Glauber dynamics of the Ising antiferromagnet in a field on the honeycomb bilayer

Every site of the honeycomb bilayer (each site has 3 in-plane bonds and 1 interlayer bond) has a spin + or −. A configuration's weight has a factor 1/2 per in-plane bond with equal spins, 9/10 per interlayer bond with equal spins and 3 per +. At rate 1 each site is redrawn given the rest. Bound the generator's least nonzero decay rate Δ, for all large periodic systems whose sides are multiples of 6 cells.

All bounds and ranges are rounded outwards (lower limits down, upper ones up). The percentage width comes from the printed bounds.

Dobrushin's bound. A one-site difference between two coupled copies heals at rate 1. It spreads to a neighbour no faster than its influence, the total variation by which it changes that neighbour's law. So Δ ≥ 1 − Σ influence. Throughout, outside neighbours are treated as independent, even if shared or adjacent, which only adds cases. A site's law, as one neighbour (the partner) changes, with one row for each value of its odds:
other neighbours | odds +:− without the partner | P(+) if the partner is +, − | influence
in-plane bond:
in-plane ++, interlayer + | 27:40 | 27/107, 27/47 | 1620/5029
in-plane ++, interlayer − | 5:6 | 5/17, 5/8 | 45/136
in-plane +−, interlayer + | 27:10 | 27/47, 27/32 | 405/1504
in-plane +−, interlayer − | 10:3 | 5/8, 20/23 | 45/184
in-plane −−, interlayer + | 54:5 | 27/32, 108/113 | 405/3616
in-plane −−, interlayer − | 40:3 | 20/23, 80/83 | 180/1909
interlayer bond:
in-plane +++ | 3:8 | 27/107, 5/17 | 76/1819
in-plane ++− | 3:2 | 27/47, 5/8 | 19/376
in-plane +−− | 6:1 | 27/32, 20/23 | 19/736
in-plane −−− | 24:1 | 108/113, 80/83 | 76/9379
Here 1 − (3·45/136 + 1·19/376) is about −0.043, so it fails.

Pairs. Minus the generator is a sum H of projectors hₓ = 1 − (conditional average over site x), which commute unless adjacent, so H² ≥ H + Σ{h,h′} over bonds. Also {h,h′} ≥ −c(h + h′), with c the two sites' maximal correlation given the rest. The largest distinct values:
bond | their odds without each other | joint weights | c²
in-plane | 5:6, 5:6 | [[25,60], [60,36]] | 2700²/(85·96·85·96) = 2025/18496
interlayer | 3:2, 3:2 | [[27,20], [20,12]] | 76²/(47·32·47·32) = 361/141376
So the largest c on each bond equals the largest influence, and this gains nothing on Dobrushin.

The coefficient of h may depend on the other sites, which h leaves alone. An exact check shows {h,h′} + ah + a′h′ ≥ 0 with these a, listed by the site's odds without its partner, for partner +, −:
in-plane bond: 27:40 → 0.281, 0.347; 54:5 → 0.103, 0.288; 40:3 → 0.087, 0.287; 5:6 → 0.276, 0.375; 27:10 → 0.242, 0.373; 10:3 → 0.218, 0.375
interlayer bond: 3:8 → 0.031, 0.046; 6:1 → 0.025, 0.037; 24:1 → 0.008, 0.012; 3:2 → 0.043, 0.063
Over its bonds, a site's a add up, for example, to 3·0.281 + 0.031 = 0.874 amid in-plane +++, interlayer +; 3·0.276 + 0.046 = 0.874 amid in-plane +++, interlayer −; 0.347 + 2·0.242 + 0.043 = 0.874 amid in-plane ++−, interlayer +; 0.375 + 2·0.218 + 0.063 = 0.874 amid in-plane ++−, interlayer −; 0.103 + 2·0.373 + 0.025 = 0.874 amid in-plane +−−, interlayer +; 0.087 + 2·0.375 + 0.037 = 0.874 amid in-plane +−−, interlayer −; 3·0.288 + 0.008 = 0.872 amid in-plane −−−, interlayer +. The largest possible sum is 0.874, so Δ ≥ 0.126.

Clusters. A semidefinite program shares the products in H² among the bonds and the connected sets of k sites, so that each set's Σb{h,h′} + Σah is ≥ 0 for every boundary. Then Δ ≥ 1 − Σa, summed over the sets that contain a site.
k | shapes | boundary cases | Δ ≥ (each a constant) | Δ ≥ (each a depends on the neighbours) | unknowns in the latter | seconds
2 | 2 | 31 | fails (≈ −0.043) | 0.128 | 20 | 0.02
3 | 2 | 187 | 0.0179 | 0.150 | 81 | 0.3
4 | 6 | 1097 | 0.128 | 0.167 | 207 | 20
Without the positive products of non-neighbours, k = 4 gives 0.146.

Upper bound. Δ ≤ ⟨H²⟩/⟨H⟩ for any test function. Take Σεₓuₓ, with u = 1, −1 on +, − and ε alternating in sign. With dₓ = hₓuₓ, the ratio is 1 + 2Σ_bonds Re(ε*ε′)⟨dd′⟩/Σ_sites |ε|²⟨d²⟩. Each average lies between its extremes over all boundary conditions of a surrounding patch:
patch | ⟨d²⟩ | ⟨dd′⟩ in-plane | ⟨dd′⟩ interlayer | Δ ≤
8 sites (0.01 s) | 0.47 to 0.841 | 0.116 to 0.265 | 0.0138 to 0.0371 | 0.570
10 sites (0.02 s) | 0.487 to 0.837 | 0.117 to 0.263 | 0.0143 to 0.0366 | 0.564
14 sites (0.03 s) | 0.521 to 0.797 | 0.121 to 0.252 | 0.0154 to 0.0354 | 0.526
20 sites (0.9 s) | 0.539 to 0.797 | 0.14 to 0.212 | 0.017 to 0.0329 | 0.452
Per cell, the last is 1 + (−12·0.14 − 4·0.017)/(4·0.797). So 0.167 ≤ Δ ≤ 0.452, a width of 63% of the upper bound.